From density inequalities to an energy bound: No¹²⁺

The nobelium ion No¹²⁺ has 90 electrons and a fixed nucleus, with H = Σᵢ(−½∇ᵢ² − 102/rᵢ) + W (continuum, nonrelativistic, atomic units), where W sums 1/rᵢⱼ over 4005 pairs. A state with density ρ has kinetic energy T ≥ K∫ρ^(5/3) with K = 2.235 (Lieb–Thirring, with Frank, Hundertmark, Jex and Nam's constant), and ⟨W⟩ ≥ D(ρ) − C∫ρ^(4/3) with C = 1.68 (Lieb–Oxford), where D is the Hartree energy. Use them to bound No¹²⁺'s lowest energy E.

Bounds are rounded outwards (lower ones down, upper ones up). Gaps and percentages come from the printed numbers.

The Hartree–Fock determinant [Xe] 4f¹⁴ 5d¹⁰ 5f¹⁰ 6s² ⁵I gives E ≤ −32748. It has T = 32749 against K∫ρ^(5/3) = 24403, and a repulsion 505 below its Hartree energy against the allowance C∫ρ^(4/3) = 1108 (ρ spherically averaged). So Lieb–Thirring gives away 8346, or 25% of T, and Lieb–Oxford 603.

Without W, Lieb–Thirring gives E ≥ −1.471 × 102² × 90^(1/3) ≥ −68585, where the exact shells give −102²(2/2 + 8/8 + 18/18 + 32/32 + 30/50) ≥ −47859. To keep W, use D(ρ) ≥ ∫Vρ − D(σ), which drops D(ρ − σ) ≥ 0. Here σ is a sum of Gaussians of charges q and radii a, with the potential V = Σq erf(r/a)/r. Then E ≥ 90μ − D(σ) + ∫min[Kρ^(5/3) − Cρ^(4/3) − (102/r − V + μ)ρ], minimized over ρ at each point. With (q, a) = (2, 0.0086), (11.8, 0.041), (33.1, 0.14), (41.9, 0.4) and μ = −12, E ≥ −49428. That is still 1569 below the bare shells.

Instead, apply Lieb–Thirring only to a share ε of T, just to tame the concave term, and keep the rest exact. As f(ρ) = εKρ^(5/3) − Cρ^(4/3) ≥ −C²ρ/(4εK), that costs about εT + 90C²/(4εK) = 32749ε + 28.4/ε, which suggests ε ≈ 0.029. The full bound is best at ε = 0.029, which leaves 90 electrons in h = −0.4855∇² − 102/r + V − C²/(0.116K), a shift of about 10.9. Then (q, a) = (1.2, 0.0083), (5, 0.032), (14, 0.085), (34.1, 0.22), (35.5, 0.63) gives D(σ) ≤ 12185.98 (the unrounded sum of self-energies near 69.2, 312, 920, 2109, 798 and cross terms near 205, 222, 210, 76.3, 870, 865, 318, 2284, 882, 2047) and, per electron, the lower bounds 1s² −4690.31, 2s² −839.46, 2p⁶ −814.19, 3s² −229.78, 3p⁶ −217.41, 3d¹⁰ −194.48, 4s² −73.10, 4p⁶ −67.26, 4d¹⁰ −56.40, 4f¹⁴ −41.24, 5s² −29.40, 5p⁶ −27.01, 5d¹⁰ −22.76, 6s² −18.21, 5f¹⁰ −17.64, so E ≥ −22005.90 − 12185.98 ≥ −34192.

A better line under f is a tangent to its convex envelope g, taken at the local value of σ: f(ρ) ≥ g(σ) + g′(σ)(ρ − σ). For ε = 0.042, g = f above ρ = (C/(2εK))³ = 717, where the determinant has about 23 electrons. Now h = −0.479∇² − 102/r + V + g′(σ), with (q, a) = (0.17, 0.0044), (1.2, 0.01), (5.1, 0.034), (14.1, 0.087), (33.8, 0.22), (35.3, 0.62). The tables give its terms at a few radii (adding V's parts as rounded), and then its filled levels beside the unscreened ones.

r | σ | V | g′(σ)
0.01 | 107000 | 17 + 101 + 165 + 182 + 173 + 64 = 702 | 246
0.03 | 14700 | 6 + 40 + 134 + 176 + 172 + 64 = 592 | 39.0
0.1 | 1520 | 2 + 12 + 51 + 126 + 162 + 64 = 417 | −5.07
0.3 | 110 | 0.6 + 4.0 + 17.0 + 47.0 + 106.6 + 59.6 = 234.8 | −7.52
1 | 1.97 | 0.2 + 1.2 + 5.1 + 14.1 + 33.8 + 34.5 = 88.9 | −7.52
3 | under 0.001 | 0.06 + 0.40 + 1.70 + 4.70 + 11.27 + 11.77 = 29.90 | −7.52

subshell | electrons | −102²/(1.916n²) | determinant's orbital energy | level ≥
1s | 2 | −5430 | −4610 | −4524.90
2s | 2 | −1358 | −830 | −817.72
2p | 6 | −1358 | −805 | −795.86
3s | 2 | −603 | −225 | −223.82
3p | 6 | −603 | −212 | −212.70
3d | 10 | −603 | −189 | −191.69
4s | 2 | −339 | −66.7 | −69.16
4p | 6 | −339 | −60.7 | −63.70
4d | 10 | −339 | −49.6 | −53.33
4f | 14 | −339 | −34.0 | −38.63
5s | 2 | −217 | −21.1 | −25.95
5p | 6 | −217 | −18.5 | −23.67
5d | 10 | −217 | −13.9 | −19.55
6s | 2 | −151 | −8.00 | −14.94
5f | 10 | −217 | −8.29 | −14.49

With D(σ) ≤ 12255.42 (the unrounded sum of self-energies near 2.62, 57.4, 305, 912, 2072, 802 and cross terms near 21.1, 28.5, 31.0, 29.5, 10.9, 195, 218, 208, 77.1, 869, 874, 327, 2273, 897, 2046) and ∫[σg′(σ) − g(σ)] ≤ 395.36, E ≥ −21259.98 − 12255.42 − 395.36 ≥ −33911. Other shares, with σ refitted, give:

ε | constant shift: E ≥ | tangent: E ≥ | gain
0.01 | −35416 | −35406 | 10
0.02 | −34328 | −34241 | 87
0.08 | −35409 | −34106 | 1303
0.2 | −40453 | −35183 | 5270

Evaluating each step in the determinant splits the gap (uncertified):

step | constant, ε = 0.029 | tangent, ε = 0.042
Lieb–Oxford | 603 | 603
Lieb–Thirring on εT | 242 | 351
replacing f by a line | 580 | 196
D(ρ − σ) | 2 | 2
the rest (orbital relaxation, mesh and rounding) | 17 | 11

The pointwise, constant and tangent bounds miss the determinant by 51%, 4.4% and 3.6% of its energy. In the last, Lieb–Oxford causes 52% of the gap. The bound −33911 closes 92% of the bare shells' gap. Onsager's smearing, which needs no share of T, gives the best bound, E ≥ −33239. The pointwise, constant and tangent bounds took 0.3, 0.9 and 6 seconds, but the constant one started from the σ of Onsager's bound, which took 5.